A one-dimensional mixture of three Bose gases with contact repulsion

Spinless particles fill an infinite line, with ħ = 1, total density 1 and pair potentials λc δ(x − x′). We bound the ground-state energy per particle, E, at λ = 0.02, 0.2, 1 and 5.

Species | Density | Mass | c with A | c with B | c with C
A (boson) | 0.1 | 1 | 6 | 2 | 6
B (boson) | 0.1 | 1.25 | 2 | 2 | 2
C (boson) | 0.8 | 5 | 6 | 2 | 8

Bounds on E and e(γ) are rounded outwards (lower ones down, upper ones up). Gaps come from the printed numbers.

A Lieb–Liniger gas of density n, inverse mass μ and coupling g has the energy density μn³e(γ)/2, with γ = g/(μn). Here e rises from γ at weak coupling to π²/3, and is enclosed from its integral equation, at the unrounded γ. The lowest state of any symmetry is bosonic, so this is a lower bound for any set of species that share μ and g. Split H into such pieces, where the μ's of those that hold a species add to at most its 1/mass, and the g's of those that hold a pair to at most its λc. The pieces' energies add to a lower bound.

λ | Piece | n | μ | g | γ | e(γ) ≥ | Energy
0.02 | ABC | 1 | 0.057 | 0.04 | 0.702 | 0.48371 | 0.013786
0.02 | AC | 0.9 | 0.1 | 0.08 | 0.889 | 0.58352 | 0.021269
0.02 | C | 0.8 | 0.043 | 0.04 | 1.16 | 0.71635 | 0.007886
So E ≥ 0.04294.
0.2 | ABC | 1 | 0.071 | 0.4 | 5.63 | 1.867 | 0.0663
0.2 | AC | 0.9 | 0.1 | 0.8 | 8.89 | 2.225 | 0.0811
0.2 | C | 0.8 | 0.029 | 0.4 | 17.2 | 2.649 | 0.0197
So E ≥ 0.167.
1 | ABC | 1 | 0.12 | 2 | 16.7 | 2.630 | 0.1578
1 | AC | 0.9 | 0.0778 | 3.8 | 54.3 | 3.060 | 0.0868
1 | A | 0.1 | 0.8022 | 0.2 | 2.49 | 1.209 | 0.0005
1 | C | 0.8 | 0.0022 | 2.2 | 1250 | 3.279 | 0.0018
So E ≥ 0.246. Unused coupling: AC 0.2.
5 | ABC | 1 | 0.2 | 9.3 | 46.5 | 3.024 | 0.3024
5 | AB | 0.2 | 0.6 | 0.7 | 5.83 | 1.895 | 0.0045
5 | A | 0.1 | 0.2 | 20 | 1000 | 3.276 | 0.0003
So E ≥ 0.307. Unused coupling: AC 20.7, BC 0.7, CC 30.7.

From above, a group of species shares one Lieb–Liniger wavefunction, with μ averaged over its particles and g over its pairs. Groups that overlap are independent, and add the mean field λc n n′ for each two of their species. Separate domains divide the line; n is then the density inside one, and its energy is weighted by its share.

λ | Group | Domain (share) | n | μ | g | γ | e(γ) ≤ | Energy
0.02 | A | 1 (0.1) | 1 | 1 | 0.12 | 0.120 | 0.103294 | 0.0051647
0.02 | B | 2 (0.9) | 1/9 | 0.8 | 0.04 | 0.450 | 0.334897 | 0.0001654
0.02 | C | 2 (0.9) | 8/9 | 0.2 | 0.16 | 0.900 | 0.589215 | 0.0372442
Mean field adds 0.0035556, so E ≤ 0.04613.
0.2 | A | 1 (0.17) | 10/17 | 1 | 1.2 | 2.04 | 1.065 | 0.0184
0.2 | B | 1 (0.17) | 10/17 | 0.8 | 0.4 | 0.850 | 0.5635 | 0.0078
0.2 | C | 2 (0.83) | 80/83 | 0.2 | 1.6 | 8.30 | 2.175 | 0.1616
Mean field adds 0.0235, so E ≤ 0.212.
1 | AB | 1 (0.23) | 20/23 | 0.9 | 3 | 3.83 | 1.550 | 0.1055
1 | C | 2 (0.77) | 80/77 | 0.2 | 8 | 38.5 | 2.974 | 0.2568
So E ≤ 0.363.
5 | AB | 1 (0.28) | 5/7 | 0.9 | 15 | 23.3 | 2.795 | 0.1283
5 | C | 2 (0.72) | 10/9 | 0.2 | 40 | 180 | 3.218 | 0.3178
So E ≤ 0.447.

Method | λ = 0.02 | λ = 0.2 | λ = 1 | λ = 5
E ≥, pieces of one species (0.03 s per λ) | 0.03323 | 0.120 | 0.158 | 0.168
E ≥, pieces of up to two species (0.06 s) | 0.04253 | 0.161 | 0.221 | 0.243
E ≥, pieces of up to three species (0.07 s) | 0.04294 | 0.167 | 0.246 | 0.307
E ≤, all independent | 0.04645 | 0.253 | 0.819 | 3.469
E ≤, one group | 0.04968 | 0.264 | 0.460 | 0.537
E ≤, all apart | 0.04877 | 0.220 | 0.368 | 0.447
E ≤, best grouping | 0.04613 | 0.212 | 0.363 | 0.447
best gap/upper bound | 6.9% | 21% | 32% | 31%